Ground state of a quantum graph with two independent loops and four Dirichlet ends

The wires are AB, AF, BC, BD, CE, CF, DG, EG, GH, AO, DO, EO, FO of length 1. On each, the Hamiltonian is −d²/dx². At an end marked O, ψ = 0. At the vertices A to H, ψ is continuous and its outgoing slopes add up to zero. Bound the lowest level λ₁.

Bounds are rounded outwards (lower ones down, upper ones up), and the tabulated energies are rounded up. Gaps come from the printed bounds.

The total length is 13, and cutting GH would isolate a part from O, so rearrangement onto an interval with one free end gives λ₁ ≥ π²/676 ≥ 0.0146.

The torsion function w solves −w″ = 1. Its vertex values, named after the vertices, obey Σ(own − neighbour's)/ℓ = Σℓ/2, summed over a vertex's wires, of lengths ℓ:

6A − 2B − 2F = 3
−2A + 6B − 2C − 2D = 3
−2B + 6C − 2E − 2F = 3
−2B + 6D − 2G = 3
−2C + 6E − 2G = 3
−2A − 2C + 6F = 3
−2D − 2E + 6G − 2H = 3
−2G + 2H = 1

So (A, B, C, D, E, F, G, H) = (5, 7, 7, 6, 6, 5, 8, 9)/2.

wire | ℓ | w, with x from the first end | maximum | ∫w | ∫w²
AB | 1 | 5/2 + 3x/2 − x²/2 | 7/2 at B | 37/12 | 9.592
AF | 1 | 5/2 + x/2 − x²/2 | 21/8 at x = 1/2 | 31/12 | 6.675
BC | 1 | 7/2 + x/2 − x²/2 | 29/8 at x = 1/2 | 43/12 | 12.842
BD | 1 | 7/2 − x²/2 | 7/2 at B | 10/3 | 11.133
CE | 1 | 7/2 − x²/2 | 7/2 at C | 10/3 | 11.133
CF | 1 | 7/2 − x/2 − x²/2 | 7/2 at C | 37/12 | 9.592
DG | 1 | 3 + 3x/2 − x²/2 | 4 at G | 43/12 | 12.925
EG | 1 | 3 + 3x/2 − x²/2 | 4 at G | 43/12 | 12.925
GH | 1 | 4 + x − x²/2 | 9/2 at H | 13/3 | 18.800
AO | 1 | 5/2 − 2x − x²/2 | 5/2 at A | 4/3 | 2.300
DO | 1 | 3 − 5x/2 − x²/2 | 3 at D | 19/12 | 3.258
EO | 1 | 3 − 5x/2 − x²/2 | 3 at E | 19/12 | 3.258
FO | 1 | 5/2 − 2x − x²/2 | 5/2 at F | 4/3 | 2.300

For a positive function, the least value of −w″/w is a lower bound (Barta), so λ₁ ≥ 1/max w ≥ 0.2222. As a trial state, w gives λ₁ ≤ ∫w/∫w² ≈ 36.333/116.73, at most 0.3113.

A bound on λ₂ comes from the trace of the Green function. Between vertices it is the inverse R of the conductance matrix, and 328R has the lower triangle

A: 167
B: 94 212
C: 70 116 212
D: 45 98 66 183
E: 37 66 98 63 183
F: 79 70 94 37 45 167
G: 41 82 82 123 123 41 287
H: 41 82 82 123 123 41 287 615

Setting ψ = 0 at all vertices lowers no level, and reduces Σ1/λₙ by T = Σℓ(Rᵤᵤ + Rᵤᵥ + Rᵥᵥ)/3 = (473 + 413 + 540 + 493 + 493 + 473 + 593 + 593 + 1189 + 167 + 183 + 183 + 167)/984 = 745/123. It leaves the lowest levels π² and π². So 1/λ₁ ≤ T + 1/π², or λ₁ ≥ 0.1623, and 1/λ₂ ≤ T + 2/π² − 1/0.3113, or λ₂ ≥ 0.328. That barely clears 0.3113.

Grounding one more vertex (ψ = 0 there) gives a lowest level of at most λ₂. The new torsion function peaks at 3.886 for A, 3.146 for B, 3.146 for C, 2.484 for D, 2.484 for E, 3.886 for F, 2.482 for G and 121/40 for H. With G grounded it has A = 27/14, B = 33/14, C = 33/14, D = 9/7, E = 9/7, F = 27/14, H = 1/2 and peaks on BC, so Barta gives λ₂ ≥ 0.402.

With more digits, the energy of w is 36.3333/116.733 ≈ 0.311251, and its variance is 13/116.733 − 0.311251² ≈ 0.014488. Temple's bound is 0.311251 − 0.014488/(0.402 − 0.311251), so λ₁ ≥ 0.1516, no better than Barta's 0.2222. Each further step solves −v″ = w and replaces w by v. The table gives its energy and variance, and Temple's bound both with λ₂ ≥ 0.402 and with λ₂ ≥ 0.786, which an exact count of levels proves.

step | upper | variance | lower, with 0.402 | with 0.786 | smaller gap/upper | time so far
1 | 0.311251 | 0.014488 | 0.1516 | 0.2807 | 9.8% | <1 ms
2 | 0.306525 | 0.00030 | 0.30338 | 0.30589 | 0.21% | 2 ms
3 | 0.3060441 | 4.0505×10⁻⁵ | 0.305621 | 0.305959 | 0.028% | 4 ms
4 | 0.3059731 | 6.1×10⁻⁶ | 0.305909 | 0.305960 | 0.0043% | 6 ms